Temple–Kato bounds from the top down for a linear rotor in an axial field

(a) A linear rotor has H = L² + V with V = (1/4) cos θ − 9 cos²θ, in units of its rotational constant. E₀ < E₁ < … are its levels with L_z = 2. Starting from a crude lower bound on E₂, enclose E₁ and then E₀.
(b) As in (a), with V = (1/2) cos θ − 9 cos²θ.

Bounds are rounded outwards (lower ones down, upper ones up), and energy variances are rounded up. Gaps and percentages come from the rounded numbers as printed.

(a) Writing ψ = f(θ) sin²θ e^(2iϕ) turns H into −∇² + V on f, where ∇²f = f″ + 5f′ cot θ, with weight sin⁵θ, and V gains the constant 6. With c = cos θ ∈ [−1, 1] and the constant 6 included, V = −9c² + c/4 + 6.

Without V, level n is n(n + 5). Since
  V + 13/4 = −9c² + c/4 + 37/4 = (c + 1)(37/4 − 9c) ≥ 0
min–max gives E₂ ≥ 14 − 13/4 = 43/4.

Write η for a state's mean energy and σ² for its variance. For χ = c, (H − 9)χ = −9c³ + c²/4 + 3c. Averaging over the normalized measure, ⟨cⁿ⁺²⟩/⟨cⁿ⟩ = (n + 1)/(n + 7) and odd moments vanish, so ⟨c²⟩ = 1/7, ⟨c⁴⟩ = 1/21 and ⟨c⁶⟩ = 5/231. Then
  ‖χ‖² = ⟨c²⟩ = 1/7
  (χ, (H − 9)χ) = ⟨−9c⁴ + c³/4 + 3c²⟩ = −3/7 + 3/7 = 0
  ‖(H − 9)χ‖² = ⟨81c⁶ − 9c⁵/2 − 863c⁴/16 + 3c³/2 + 9c²⟩ = 135/77 − 863/336 + 9/7 = 1739/3696
so η₁ = 9 and σ₁² = (1739/3696)/(1/7) = 1739/528. As (H − E₁)(H − 43/4) ≥ 0, E₁ ≥ 9 − (1739/528)/(43/4 − 9) = 6577/924 > 7.1179.

Now E₁ ≥ 71/10 serves in Temple's inequality for the lowest level. For f = 1 + 4c²/5, (H − 5)f = −36c⁴/5 + c³/5 + 3c² + c/4 − 3/5. With ⟨c⁸⟩ = 5/429 as well,
  ‖f‖² = ⟨16c⁴/25 + 8c²/5 + 1⟩ = 16/525 + 8/35 + 1 = 661/525
  (f, (H − 5)f) = ⟨−144c⁶/25 + 4c⁵/25 − 24c⁴/5 + 2c³/5 + 63c²/25 + c/4 − 3/5⟩ = −48/385 − 8/35 + 9/25 − 3/5 = −1142/1925
  ‖(H − 5)f‖² = ⟨1296c⁸/25 − 72c⁷/25 − 1079c⁶/25 − 12c⁵/5 + 887c⁴/50 + 63c³/50 − 283c²/80 − 3c/10 + 9/25⟩ = 432/715 − 1079/1155 + 887/1050 − 283/560 + 9/25 = 17749/48048
so η = 5 + (−1142/1925)/(661/525) = 32929/7271 and σ² = (17749/48048)/(661/525) − (3426/7271)² < 0.0714. Thus E₀ ≥ 32929/7271 − 0.0714/(71/10 − 32929/7271) > 4.5010.

Since E₀ ≤ 32929/7271, also (H − 32929/7271)(H − E₁) ≥ 0, and χ gives Kato's E₁ ≤ 9 + (1739/528)/(9 − 32929/7271) < 9.7367.

So 4.5010 ≤ E₀ ≤ 4.5289, a gap of 0.20% of the height above the bottom of the well (13.8). Numerically (uncertified) E₀ ≈ 4.52371. On the same scale the lower bound misses it by 0.16%, and the upper by 0.038%. The interval 7.1179 ≤ E₁ ≤ 9.7367, around the numerical 8.81059, is 61% of the numerical spacing.

(b) With c = cos θ ∈ [−1, 1] and the constant 6 included, V = −9c² + c/2 + 6.

Without V, level n is n(n + 5). Since
  V + 7/2 = −9c² + c/2 + 19/2 = (c + 1)(19/2 − 9c) ≥ 0
min–max gives E₂ ≥ 14 − 7/2 = 21/2.

For χ = c, (H − 9)χ = −9c³ + c²/2 + 3c. Averaging over the normalized measure, ⟨cⁿ⁺²⟩/⟨cⁿ⟩ = (n + 1)/(n + 7) and odd moments vanish, so ⟨c²⟩ = 1/7, ⟨c⁴⟩ = 1/21 and ⟨c⁶⟩ = 5/231. Then
  ‖χ‖² = ⟨c²⟩ = 1/7
  (χ, (H − 9)χ) = ⟨−9c⁴ + c³/2 + 3c²⟩ = −3/7 + 3/7 = 0
  ‖(H − 9)χ‖² = ⟨81c⁶ − 9c⁵ − 215c⁴/4 + 3c³ + 9c²⟩ = 135/77 − 215/84 + 9/7 = 443/924
so η₁ = 9 and σ₁² = (443/924)/(1/7) = 443/132. As (H − E₁)(H − 21/2) ≥ 0, E₁ ≥ 9 − (443/132)/(21/2 − 9) = 1339/198 > 6.762.

Now E₁ ≥ 27/4 serves in Temple's inequality for the lowest level. For f = 1 + 3c²/4, (H − 5)f = −27c⁴/4 + 3c³/8 + 9c²/4 + c/2 − 1/2. With ⟨c⁸⟩ = 5/429 as well,
  ‖f‖² = ⟨9c⁴/16 + 3c²/2 + 1⟩ = 3/112 + 3/14 + 1 = 139/112
  (f, (H − 5)f) = ⟨−81c⁶/16 + 9c⁵/32 − 81c⁴/16 + 3c³/4 + 15c²/8 + c/2 − 1/2⟩ = −135/1232 − 27/112 + 15/56 − 1/2 = −359/616
  ‖(H − 5)f‖² = ⟨729c⁸/16 − 81c⁷/16 − 1935c⁶/64 − 81c⁵/16 + 195c⁴/16 + 15c³/8 − 2c² − c/2 + 1/4⟩ = 1215/2288 − 3225/4928 + 65/112 − 2/7 + 1/4 = 26987/64064
so η = 5 + (−359/616)/(139/112) = 6927/1529 and σ² = (26987/64064)/(139/112) − (718/1529)² < 0.119. Thus E₀ ≥ 6927/1529 − 0.119/(27/4 − 6927/1529) > 4.476.

Since E₀ ≤ 6927/1529, also (H − 6927/1529)(H − E₁) ≥ 0, and χ gives Kato's E₁ ≤ 9 + (443/132)/(9 − 6927/1529) < 9.751.

So 4.476 ≤ E₀ ≤ 4.531, a gap of 0.39% of the height above the bottom of the well (14.0). Numerically (uncertified) E₀ ≈ 4.5155. On the same scale the lower bound misses it by 0.28%, and the upper by 0.11%. The interval 6.762 ≤ E₁ ≤ 9.751, around the numerical 8.8141, is 70% of the numerical spacing.